²⁵Na in Elliott's model with Majorana exchange and pairing: Casimir bounds

²⁵Na is modelled as three protons and six neutrons in the sd shell, a finite basis of six oscillator orbitals, outside ¹⁶O. In MeV,
H = −0.05 Q·Q − M − 0.4 P,
where Q = Σ √(16π/5) r²Y₂ is Elliott's quadrupole operator within the shell (oscillator length 1), M sums the exchange of positions over all pairs, and P is isovector pairing, which has the eigenvalue 6 on one fully coherent L = S = 0 pair. Bound the ground-state energy E.

After allowing for any numerical error, bounds are rounded outwards (lower ones down, upper ones up). Gaps come from the printed numbers.

E is at least the sum of the terms' separate minima, which group theory bounds. Q·Q = 4C − 3L(L + 1) ≤ 4C, with the SU(3) Casimir C = λ² + μ² + λμ + 3λ + 3μ. The orbital symmetry is a Young diagram of 9 boxes, with at most four columns (for the four spin–isospin states), the first two holding at least 6. Its greatest C comes from giving its rows to orbitals (n_z, n_x, n_y) in an extreme order, with λ = Σ(n_z − n_x) and μ = Σ(n_x − n_y). For [4 3 2],
4·(2,0,0) + 3·(1,1,0) + 2·(1,0,1) = (13, 3, 2), so (λ, μ) = (10, 1) and C = 144.
Another order gives 4·(2,0,0) + 3·(1,1,0) + 2·(0,2,0) = (11, 7, 0), so (λ, μ) = (4, 7) and C = 126.
M is fixed by the diagram, as pairs in a row minus pairs in a column: 10 − 7 = 3.
The best eight of the 13 diagrams are:
diagram | quanta | (λ, μ) | C | M | −0.2 C − M
[4 3 2] | (13, 3, 2) | (10, 1) | 144 | 3 | −31.8
[4 3 1 1] | 4·(2,0,0) + 3·(1,1,0) + (1,0,1) + (0,2,0) = (12, 5, 1) | (7, 4) | 126 | 1 | −26.2
[4 2 2 1] | 4·(2,0,0) + 2·(1,1,0) + 2·(1,0,1) + (0,2,0) = (12, 4, 2) | (8, 2) | 114 | −1 | −21.8
[3 3 3] | 3·(2,0,0) + 3·(1,1,0) + 3·(1,0,1) = (12, 3, 3) | (9, 0) | 108 | 0 | −21.6
[3 3 2 1] | 3·(2,0,0) + 3·(1,1,0) + 2·(1,0,1) + (0,2,0) = (11, 5, 2) | (6, 3) | 90 | −3 | −15
[4 2 1 1 1] | 4·(2,0,0) + 2·(1,1,0) + (1,0,1) + (0,2,0) + (0,1,1) = (11, 5, 2) | (6, 3) | 90 | −4 | −14
[3 3 1 1 1] | 3·(2,0,0) + 3·(1,1,0) + (1,0,1) + (0,2,0) + (0,1,1) = (10, 6, 2) | (4, 4) | 72 | −6 | −8.4
[3 2 2 2] | 3·(2,0,0) + 2·(1,1,0) + 2·(1,0,1) + 2·(0,2,0) = (10, 6, 2) | (4, 4) | 72 | −6 | −8.4

The SO(5) quasi-spin Casimir gives P = (9 − v)(21 − v)/8 + [t(t + 1) − T(T + 1)]/2, when v nucleons of isospin t are unpaired. For T ≥ 3/2, its greatest values are 37/2 at (v, t, T) = (1, 1/2, 3/2), 16 at (1, 1/2, 5/2), 27/2 at (3, 3/2, 3/2), 25/2 at (1, 1/2, 7/2) and 12 at (3, 1/2, 3/2). Together, E ≥ −31.8 − 0.4·(37/2) = −39.2 MeV.

The density-matrix conditions DQG (⟨O†O⟩ ≥ 0 for O quadratic in the nucleon operators) and T1, T2 (⟨O†O + OO†⟩ ≥ 0 for cubic O), averaged over isospin with ⟨T²⟩ ≥ 15/4, treat the terms together. The caps Q·Q ≤ 576, M ≤ 3 and P ≤ 37/2 can be added to them. Gaps to the best upper bound are shares of the quadrupole energy's cap, 28.8 MeV, and the relaxations' means are uncertified.
method | bound | gap | ⟨Q·Q⟩ | ⟨M⟩ | ⟨P⟩ | time
separate minima | ≥ −39.20 | 16% | – | – | – | –
DQG | ≥ −53.05 | 65% | 772.70 | 5.97 | 21.11 | 80 ms
DQG, caps | ≥ −39.20 | 16% | 576.00 | 3.00 | 18.50 | 70 ms
DQG, T1, T2 | ≥ −40.84 | 22% | 607.21 | 5.01 | 13.67 | 0.8 s
DQG, T1, T2, caps | ≥ −38.41 | 14% | 576.00 | 3.00 | 16.51 | 0.8 s
Hartree–Fock | ≤ −30.75 | – | 511.36 | 2.99 | 5.50 | 0.1 s
diagonalization | ≤ −34.46 | – | 563.13 | 2.98 | 8.32 | 2 s

The DQG optimum exceeds Q·Q's cap by 196.7, M's cap by 2.97 and P's cap by 2.61. Adding one cap alone raises its bound to −43.51 for Q·Q, −46.70 for M and −52.66 for P. With T1 and T2, the optimum exceeds Q·Q's cap by 31.21 and M's cap by 2.01. Bounding only the mean of T² admits states of lower isospin, for which these caps needn't hold. In the best trial state, the terms fall short of their caps by 0.05·(576 − 563.13) ≈ 0.64 MeV (Q·Q), 1·(3 − 2.98) ≈ 0.02 MeV (M) and 0.4·(18.5 − 8.32) ≈ 4.07 MeV (P). In all, −38.41 ≤ E ≤ −34.46 MeV, with the lower bound from the row for DQG, T1, T2 and caps, whose own certificate isn't printed. Any other diagram raises the separate minima by at least 5.6, and E is at most 4.74 above them, so the ground state has weight at least 1 − 4.74/5.6 ≥ 0.15 in [4 3 2].